Ising model on the honeycomb lattice, with J₁, J₂, J₃, J₅ and h

The infinite honeycomb lattice consists of the integer points (x, y) with x − y not divisible by 3, with metric R² = x² + xy + y². Each site has a spin σ = ±1, and H = Σ J σᵢσⱼ − Σ h σᵢ, counting each pair once, with couplings labelled by symmetry class.

class | R² | example | pairs per site
1 | 1 | (1,0) to (0,1) | 3/2
2 | 3 | (2,0) to (0,1) | 3
3 | 4 | (−1,0) to (1,0) | 3/2
5 | 9 | (−2,0) to (1,0) | 3

Bound the ground-state energy per site, E₀, for (J₁, J₂, J₃, J₅, h) = (3, 1, −1, 1, 8), (4, 2, −1, 1, 16), (−5, 2, −2, 1, 1) and (8, 3, 1, 1, 4).

With spatial averages M = ⟨σ⟩ and C = ⟨σᵢσⱼ⟩, the energy per site is E = (3/2)J₁C₁ + 3J₂C₂ + (3/2)J₃C₃ + 3J₅C₅ − hM. An inequality that holds in every state of a small cluster can be averaged over all the cluster's symmetry images. That makes it a linear constraint on these moments in any configuration, periodic or not. Below, a, b, c, … are the values on a cluster's sites, in order, and brackets give the classes of their pairs. Each step adds a constraint that the last optimum violates, and minimizes E again. The steps were picked from a wider search, with the final certificate known.

For (3, 1, −1, 1, 8), E = −8M + (9/2)C₁ + 3C₂ − (3/2)C₃ + 3C₅. Term by term, E ≥ −20 at the moments (M, C₁, C₂, C₃, C₅) = (1, −1, −1, 1, −1).
On the pair a (1,0), b (0,1) [in class 1], L₁ = ⟨(1−a)(1−b)⟩ = 1 − 2M + C₁ ≥ 0. It was −2 at the last optimum; now linear programming gives E ≥ −12 at (0, −1, −1, 1, −1).
On the equilateral triangle a (0,1), b (3,1), c (0,4) [all pairs in class 5], ⟨(a+b+c)²⟩ = 3 + 6C₅ ≥ 1, as the sum is odd, so L₂ = 1 + 3C₅ ≥ 0. It was −2; now E ≥ −10 at (0, −1, −1, 1, −1/3).
On (2,0), (0,1), (1,2) [all pairs in class 2], (a+b+c)² ≥ 1 gives L₃ = 1 + 3C₂ ≥ 0. It was −2; now E ≥ −8 at (0, −1, −1/3, 1, −1/3).
On (−1,0), (1,0), (0,1) [bc in class 1; ac in 2; ab in 3], (b+c−a)² ≥ 1 gives L₄ = 1 + C₁ − C₂ − C₃ ≥ 0. It was −2/3; now E ≥ −23/3 at (1/3, −1/3, −1/3, 1, −1/3).
On the centred triangle a (−1,0), b (2,0), c (0,1), d (−1,3) [ac, bc, cd in 2; ab, ad, bd in 5], ⟨(a+b+c+d−1)²⟩ = 5 − 8M + 6C₂ + 6C₅ ≥ 1, so L₅ = 2 − 4M + 3C₂ + 3C₅ ≥ 0. It was −4/3; now E ≥ −7 at (0, −1, −1/3, 1/3, −1/3).
On (1,0), (2,0), (0,1) [ab, ac in 1; bc in 2], (a+b+c)² ≥ 1 gives L₆ = 1 + 2C₁ + C₂ ≥ 0. It was −4/3; now E ≥ −19/3 at (1/3, −1/3, −1/3, 1, 1/9).
On the centred triangle a (1,−1), b (1,0), c (2,0), d (0,1) [ab, bc, bd in 1; ac, ad, cd in 2], ⟨(a+b+c+d−1)²⟩ = 5 − 8M + 6C₁ + 6C₂ ≥ 1, so L₇ = 2 − 4M + 3C₁ + 3C₂ ≥ 0. It was −4/3; now E ≥ −17/3 at (1/3, −1/3, 1/9, 5/9, −1/3).
The certificate is E + 17/3 = L₁ + (1/6)L₂ + (3/2)L₄ + (5/6)L₅ + (2/3)L₇, in which no term is negative. From above, a search of periodic cells suggests σ = −1 only at (0,−1), (5,0), (0,1), (2,1), (1,3), (1,5), with periods (3,3), (−3,6) (18-site 3×3 cell). Per cell 18 of 27, 24 of 54, 6 of 27 and 36 of 54 pairs are antiparallel, which matches the optimum, so E₀ = −17/3.
Relative to the ordering energy (a uniformly random configuration’s energy minus this one’s), 17/3, the gap went 253%, 112%, 76%, 41%, 35%, 24%, 12%, 0, and dropping one constraint reopens it to 24% (L₁), 2.4% (L₂), 12% (L₄), 24% (L₅) or 12% (L₇). For general couplings the multipliers are (2J₃ + h − 4J₂)/2 on L₁, (3J₁ − 2J₂ + 4J₃ + 6J₅ − h)/6 on L₂, −3J₃/2 on L₄, (2J₂ + h − 3J₁ − 4J₃)/6 on L₅ and (3J₁ + 4J₂ + J₃ − h)/6 on L₇. Varying h alone, the proof holds for 6 ≤ h ≤ 9. Below 6 the structure is beaten by σ = −1 only where x + y ≡ 0 mod 2 (4-site cell), with moments (0, −1/3, −1/3, 1, −1/3). Above 9 it is beaten by σ = −1 only at (0,1), (2,1), with periods (2,2), (−2,4) (8-site 2×2 cell), with moments (1/2, 0, 0, 1, 0).

For (4, 2, −1, 1, 16), E = −16M + 6C₁ + 6C₂ − (3/2)C₃ + 3C₅. With L₁ to L₇, E ≥ −21/2 at (1, 1, −1/3, 1, 1).
On the rhombus a (1,−1), b (−1,0), c (2,0), d (0,1) [ab, ac, ad, bd, cd in 2; bc in 5], ⟨(a+b+c+d−1)²⟩ = 5 − 8M + 10C₂ + 2C₅ ≥ 1, so L₈ = 2 − 4M + 5C₂ + C₅ ≥ 0. It was −8/3; now E ≥ −19/2 at (1/2, 0, 0, 1, 0).
The certificate is E + 19/2 = (9/2)L₁ + (7/8)L₅ + (1/2)L₇ + (3/8)L₈ + (3/2)(1 − C₃). Take σ = −1 only at (0,1), (2,1), with periods (2,2), (−2,4) (8-site 2×2 cell). Per cell 6 of 12, 12 of 24, 0 of 12 and 12 of 24 pairs are antiparallel, which matches the optimum, so E₀ = −19/2.
Relative to the ordering energy, 19/2, the gap went 11%, 0, and dropping one constraint reopens it to 32% (L₁), 5.8% (L₅) or 11% (L₈). Dropping just L₇ costs nothing. The simpler choice of σ = −1 only where x − y ≡ 1, 5 mod 9 (6-site cell) has moments (1/3, −1/3, 1/9, 1/9, −1/3), so the certificate's nonzero terms are L₈ = 8/9 and 1 − C₃ = 8/9, and it lies (3/8)·(8/9) + (3/2)·(8/9) = 5/3 above the lower bound.

For (−5, 2, −2, 1, 1), E = −M − (15/2)C₁ + 6C₂ − 3C₃ + 3C₅. With L₁ to L₈, E ≥ −27/2 at (0, 1, −1/3, 1, −1/3).
On the sites of L₆, (b+c−a)² ≥ 1 gives L₉ = 1 − 2C₁ + C₂ ≥ 0. It was −4/3; now E ≥ −17/2 at (0, 1/3, −1/3, 1, −1/3).
On (−1,0), (1,0), (2,0) [bc in 1; ab in 3; ac in 5], (a−b+c)² ≥ 1 gives L₁₀ = 1 − C₁ − C₃ + C₅ ≥ 0. It was −2/3; now E ≥ −20/3 at (1/6, 1/3, −1/3, 1, 1/3).
On the sites of L₇, ⟨(a−b+c+d−1)²⟩ = 5 − 4M − 6C₁ + 6C₂ ≥ 1, so L₁₁ = 2 − 2M − 3C₁ + 3C₂ ≥ 0. It was −1/3; now E ≥ −13/2 at (0, 1/3, −1/3, 1, 1/3).
On a (1,0), b (2,0), c (0,1), d (2,1), e (0,2) [ab, ac, bd, ce in 1; ad, ae, bc, de in 2; be, cd in 3], ⟨(a−b−c+d+e)²⟩ = 5 − 8C₁ + 8C₂ − 4C₃ ≥ 1, so L₁₂ = 1 − 2C₁ + 2C₂ − C₃ ≥ 0. It was −4/3; now E ≥ −31/6 at (1/3, 5/9, 1/9, 1/9, −1/3).
The certificate is E + 31/6 = (5/12)L₂ + (1/4)L₅ + (5/4)L₉ + L₁₀ + 2L₁₂. Take σ = −1 only at (0,−1), (1,−1), (−1,0), (1,0), (−1,1), (0,1), with periods (3,3), (−3,6) (18-site 3×3 cell). Per cell 6 of 27, 24 of 54, 12 of 27 and 36 of 54 pairs are antiparallel, which matches the optimum, so E₀ = −31/6.
Relative to the ordering energy, 31/6, the gap went 161%, 65%, 29%, 26%, 0, and dropping one constraint reopens it to 16% (L₂), 6.5% (L₉), 26% (L₁₀) or 26% (L₁₂). Dropping just L₅ costs nothing. As C₂ = 1/9 + (2/9)L₂ − (1/3)L₉ − (2/3)L₁₀ + (2/3)L₁₂, any configuration within ε of E₀ has 1/9 − (2/3)ε ≤ C₂ ≤ 1/9 + (8/15)ε.

For (8, 3, 1, 1, 4), E = −4M + 12C₁ + 9C₂ + (3/2)C₃ + 3C₅. With L₁ to L₁₂, E ≥ −19/2 at (0, −1/3, −1/3, −1, −1/3).
On the sites of L₁₀, (a+b+c)² ≥ 1 gives L₁₃ = 1 + C₁ + C₃ + C₅ ≥ 0. It was −2/3; now E ≥ −17/2 at (0, −1/3, −1/3, −1/3, −1/3).
On the regular hexagon a (1,0), b (2,0), c (0,1), d (2,1), e (0,2), f (1,2) [ab, ac, bd, ce, df, ef in 1; ad, ae, bc, bf, cf, de in 2; af, be, cd in 3], ⟨(a+b+c+d+e+f−1)²⟩ = 7 − 12M + 12C₁ + 12C₂ + 6C₃ ≥ 1, so L₁₄ = 1 − 2M + 2C₁ + 2C₂ + C₃ ≥ 0. It was −2/3; now E ≥ −15/2 at (0, −1/3, −1/3, 1/3, −1/3).
On a (0,−1), b (1,−1), c (−1,0), d (1,0), e (2,0), f (−1,1), g (0,1), k (0,2), add these lines, whose means follow the arrows:
  3(bd + fg) + 2(ab + ac + cf + de + dg + gk) → 18C₁
  2(ad + af + bc + be + cg + fk) + bg + df → 14C₂
  2(ag + cd) − 2ek → 2C₃
  2(ak + ce) → 4C₅
Over 2⁸ states the least sum is −10, so L₁₅ = 5 + 9C₁ + 7C₂ + C₃ + 2C₅ ≥ 0. It was −2/3; now E ≥ −43/6 at (1/9, −13/27, −1/27, 7/27, −1/3).
The certificate is E + 43/6 = (2/3)L₂ + 2L₆ + (1/2)L₇ + L₁₄ + (1/2)L₁₅. Take σ = −1 only at (0,−1), (1,0), (5,0), (0,1), (2,1), (1,3), (0,4), (1,5), with periods (3,3), (−3,6) (18-site 3×3 cell). Per cell 20 of 27, 28 of 54, 10 of 27 and 36 of 54 pairs are antiparallel, which matches the optimum, so E₀ = −43/6.
Relative to the ordering energy, 43/6, the gap went 33%, 19%, 4.7%, 0, and dropping one constraint reopens it to 7.4% (L₂), 2.7% (L₆), 2.3% (L₇), 4.7% (L₁₄) or 4.7% (L₁₅). For general couplings the multipliers are (2J₁ − 8J₂ + J₃ + 9J₅ + h)/9 on L₂, (13J₁ − 34J₂ + 2J₃ + 2h)/6 on L₆, (4J₂ + h − J₁ − 5J₃)/6 on L₇, (2J₁ − 8J₂ + 10J₃ + h)/6 on L₁₄ and (8J₂ − 2J₁ − J₃ − h)/6 on L₁₅. Varying h alone, the proof holds for 1 ≤ h ≤ 7. Below 1 the structure is beaten by σ = −1 only at (0,−1), (2,0), (−1,1), (0,1), (1,2), (1,3), with periods (3,−3), (3,3) (12-site cell), with moments (0, −5/9, 1/9, −1/9, −1/3).

The searches whose results were kept took 0.8 s.